Slowest relaxation of a stirred mixture of 4 species

N particles react by
2A ⇌ A + D, k = 1 forward, 1 back
A + C ⇌ B + C, k = 1 forward, 2 back
A + C ⇌ B + D, k = 1 forward, 2 back
A + D ⇌ B + C, k = 1 forward, 2 back
2B ⇌ B + C, k = 2 forward, 1 back
B + C ⇌ C + D, k = 2 forward, 1 back
B + D ⇌ C + D, k = 2 forward, 1 back
at rates k·nn′/N, or k·n(n − 1)/N for like reactants. Bound the master equation's least nonzero decay rate Δ, over all compositions, as N → ∞.

All bounds are rounded outwards (lower ones down, upper ones up). The percentage width comes from the printed bounds.

Write dp/dt = −Hp/N. Detailed balance holds at A:B:C:D = 2:1:2:2, so H is similar to a sum of positive terms hᵢⱼ, one for each pair of particles. Two particles: H = [[2,0,−1,0,0,0,0], [0,2,0,0,−2,−2,0], [−2,0,2,0,−2,0,0], [0,0,0,4,−1,0,0], [0,−1,−1,−4,7,0,−1], [0,−1,0,0,0,4,−1], [0,0,0,0,−2,−2,2]] on AA,AC,AD,BB,BC,BD,CD; and H = 0 on any other pair. So a pair term has norm at most 8.809.

Upper bounds. The fractions obey a′ = −a² − 2ac + 4bc + 2bd, b′ = 2ac + ad − 2b² − 5bc − 4bd + 2cd, c′ = −ac + ad + 2b² − 3bc + 4bd − cd, d′ = a² + ac − 2ad + 4bc − 2bd − cd. Near an equilibrium, linear observables are eigenfunctions up to an error of order 1/√N, so each nonzero eigenvalue x of the linearized dynamics is at least Δ. Among the species present, its matrix is minus the Jacobian. For absent species it is instead minus the rate matrix of one such particle in that background, which counts as lost when a reaction leaves two of them. For example, by composition A:B:C:D,
0:0:1:0 has [[2,−2,0,0], [−1,7,0,−1], [0,0,0,0], [0,−2,0,2]], x(x − 2)(x² − 9x + 10) = 0, so Δ ≤ (9 − √41)/2 ≤ 1.299.
0:0:0:1 has [[2,0,0,0], [0,4,−1,0], [0,−2,2,0], [0,0,0,0]], x(x − 2)(x² − 6x + 6) = 0, so Δ ≤ 3 − √3 ≤ 1.268.
2:1:2:2 has [[8,−12,0,−2], [−6,22,−3,−2], [0,−6,7,−4], [−2,−4,−4,8]]/7, x(49x³ − 315x² + 564x − 292) = 0, so Δ ≤ 0.9349.

Lower bounds. H² sums products of pair terms that coincide (≥ 0), share one particle (T) or are disjoint (R ≥ 0). If T + tR ≥ κH for n particles and some fixed t, averaging over the n-subsets of N particles gives T + tR(n − 3)/(N − 3) ≥ κH(N − 2)/(n − 2). For large N the left side is at most H², so Δ ≥ κ/(n − 2).

Lower bounds on Δ as n grows. Knabe's version uses only the n-particle gap ε and the pair term's norm, and the other columns are κ/(n − 2):
n | largest matrix | gap ε of H ≥ | Knabe (ε − 8.809)/(n − 2) | t = 0 | t = 1 | t = 100 | seconds
3 | 18 | 1.341 | none | fails (≈ −2.4) | fails (≈ −2.4) | fails (≈ −2.4) | 0.02
4 | 33 | 2.407 | none | fails (≈ −1.1) | fails (≈ −0.90) | fails (≈ −0.039) | 0.02
5 | 54 | 3.202 | none | fails (≈ −0.64) | fails (≈ −0.36) | 0.520 | 0.03
7 | 118 | 4.933 | none | fails (≈ −0.21) | 0.150 | 0.874 | 0.06
10 | 284 | 7.823 | none | 0.0375 | 0.514 | 0.9269 | 0.3

So 0.9269 ≤ Δ ≤ 0.9349, a width of 0.86% of the upper bound. A worst state (uncertified) at n = 10, t = 100 has mean composition 31:13:30:26%, against 29:14:29:29% (100% in all before rounding) for the best equilibrium above.